The best shape of cluster for the Hubbard model on the square lattice with diagonal bonds at n = 1

Spin-½ electrons move on an infinite two-dimensional lattice. The bond vectors, in the lattice basis, are of two types:
  α (sides): (1,0), (0,1), with t = 1
  β (diagonals): (1,1), (1,−1), with t = −0.3
Each site has eight bonds.

  H = −Σ_bonds t T_ij + Σ_sites U d_i,

with T_ij = Σ_σ (c†_iσ c_jσ + h.c.), n_i = n_i↑ + n_i↓ and d_i = n_i↑ n_i↓. Here U = 10. There is n = 1 electron per site, and e is the ground-state energy per site.

Which of these clusters of five sites gives the highest lower bound on e? Sites are named by position, so 10 is the site at (1,0).
  (a) 00 02 11 21 30
  (b) 01 03 11 12 20
  (c) 01 02 11 20 22
  (d) 00 01 02 10 20
  (e) 01 02 10 11 22
  (f) 01 02 10 11 20
  (g) 01 02 10 11 21
  (h) 01 10 11 12 21
  (i) 00 01 02 10 11

Bounds are rounded outwards (lower ones down, upper ones up), and a tiny safety margin can shift even round values. Gaps come from the printed numbers.

Averaging a ground state over the lattice's symmetries keeps its energy and gives equivalent terms equal means. So if a cluster operator h has the same total coefficient, for each type of term, as one cell of H − μ Σ n_i, then e − μ = ⟨h⟩, which is at least the lowest level λ of h over all sectors of particle number and Sᶻ. Each bound has its own best μ, and a cluster's means refer to a mixture of the lowest states of h with the right density. A cell has two α bonds and two β bonds, so with the sites numbered as listed, equal weights are:
cluster | bonds | shape | weight of a bond (α, β) | of a site
(a) | α 34, β 13 23 45 | tree | 2, 2/3 | 1/5
(b) | α 13 34, β 14 24 35 | triangle, two dangling sites | 1, 2/3 | 1/5
(c) | α 12 13, β 23 34 35 | triangle, two dangling sites | 1, 2/3 | 1/5
(d) | α 12 14 23 45, β 24 | triangle, two dangling sites | 1/2, 2 | 1/5
(e) | α 12 14 34, β 13 24 45 | two triangles, one dangling site | 2/3, 2/3 | 1/5
(f) | α 12 14 34 35, β 13 24 45 | three triangles | 1/2, 2/3 | 1/5
(g) | α 12 14 34 45, β 13 24 35 | three triangles | 1/2, 2/3 | 1/5
(h) | α 13 23 34 35, β 12 14 25 45 | four triangles | 1/2, 1/2 | 1/5
(i) | α 12 14 23 25 45, β 15 24 35 | five triangles | 2/5, 2/3 | 1/5

Upper bounds come from trial states. Uncorrelated sites, filled at random so as to minimize just the on-site terms, have energy 0. A Hartree–Fock state in a doubled cell (local spins up to 0.46, hardly any net spin) gives e ≤ −0.3816. Separate strips holding 3/4 of the bonds, in matrix-product states of bond dimension 120, give e ≤ −0.3785. A gap is the distance from a lower bound to −0.3816, relative to the energy 0.3816 gained over the uncorrelated sites.

Each bound is at its best μ. N lists the particle numbers in one optimal mixture, with uncertified probabilities.
cluster | equal weights | optimized weights | gap | N | seconds
(a) | −3.1621 | −2.2793 | 497% | 4 (0.04), 5 (0.92), 6 (0.04) | 0.3
(b) | −1.8991 | −1.2370 | 224% | 4 (0.01), 5 (0.98), 6 (0.01) | 0.5
(c) | −1.9153 | −1.2375 | 224% | 5 | 0.3
(d) | −1.3590 | −1.1097 | 191% | 5 | 0.2
(e) | −1.5905 | −1.1497 | 201% | 4 (0.093), 5 (0.813), 6 (0.094) | 0.3
(f) | −1.2164 | −1.0512 | 175% | 5 | 0.1
(g) | −1.1947 | −0.8876 | 133% | 4 (0.016), 5 (0.967), 6 (0.017) | 0.3
(h) | −1.0083 | −0.7236 | 90% | 5 | <0.1
(i) | −0.9090 | −0.7754 | 103% | 4 (0.015), 5 (0.970), 6 (0.015) | 0.2

Cluster (h) is best after optimization, while with equal weights (i) is best. Reweighting helps (a) most, by 0.8828.

The weights of (a), at μ = 5, round to
  h = −2 T_34 + 0.6(T_13 + T_23)/2 + 6.69 d_3 + 3.31 d_4 − 3.35 n_3 − 1.65 n_4.
With 0, 1, 2, … electrons the lowest levels are about 0.00, −4.70, −7.278, −7.280, −7.280, −7.280, −7.280, −7.280, −7.278, −4.70, 0.00. The proved minimum gives e ≥ −7.2796 + 5 = −2.2796. A separate certificate, not shown, has less rounded coefficients, and its own minimum over all particle numbers gives −2.2793.

The weights of (i), at μ = 4.76, round to
  h = −0.57 T_12 − 0.24 T_14 − 0.36 T_23 − 0.58 T_25 − 0.25 T_45 + 0.33 T_15 + 0.19 T_24 + 0.08 T_35 + 1.38 d_1 + 6.18 d_2 − 0.04 d_3 + 0.97 d_4 + 1.51 d_5 − 0.72 n_1 − 2.91 n_2 + 0.04 n_3 − 0.37 n_4 − 0.8 n_5.
The levels are about 0.00, −3.19, −4.29, −5.12, −5.531, −5.536, −5.534, −5.30, −4.76, −3.12, 0.48. The proved minimum gives e ≥ −5.5363 + 4.76 = −0.7763. A separate certificate with less rounded coefficients gives −0.7754.

For (h), at μ = 4.46, h is the sum over rows of the coefficient times the average of the operators.
operators | equal share | mean at equal shares (uncertified) | optimized coefficient, rounded
d_i, total 10:
  d_1, d_2, d_4, d_5 | 4/5 | 0.04 | 3.57
  d_3 | 1/5 | 0.17 | 6.43
n_i, total −4.46:
  n_1, n_2, n_4, n_5 | 4/5 | 0.99 | −1.53
  n_3 | 1/5 | 1.05 | −2.93
The terms that leave no choice add −2(T_13 + T_23 + T_34 + T_35)/4 + 0.6(T_12 + T_14 + T_25 + T_45)/4.
The levels are about 0.00, −3.25, −3.96, −4.58, −5.10, −5.184, −5.05, −4.62, −4.18, −2.75, 1.08. The proved minimum gives e ≥ −5.1836 + 4.46 = −0.7236. Equal weights let ⟨d_3⟩ exceed ⟨d_1⟩ by 0.13, and the optimum brings both to about 0.08.

The gap 0.3420 of (h) splits among the terms of H by the difference of their uncertified means:
term | coefficient per site | mean in the bound | in the best trial state | part of the gap
T_ij on α bonds | −2 | 0.6520 | 0.3649 | 0.574
T_ij on β bonds | 0.6 | −0.2933 | 0.0000 | 0.176
d_i | 10 | 0.0756 | 0.0348 | −0.408

Two shapes can share H, each adding its own λ. Pairing (h) with (i) gives −0.7170, and pairing it with (a), (b), (c), (d), (e), (f) or (g) gains nothing at this precision.

Result: −0.7170 ≤ e ≤ −0.3816, a gap of 88%. The lower bound comes from pairing (h) with (i), by a separate certificate that is not shown.

With U set to zero, the optimized bounds become (a) −4.0891, (b) −2.8285, (c) −2.8285, (d) −2.7719, (e) −2.8285, (f) −2.6667, (g) −2.4604, (h) −2.3001 and (i) −2.0001, so now (i) is best.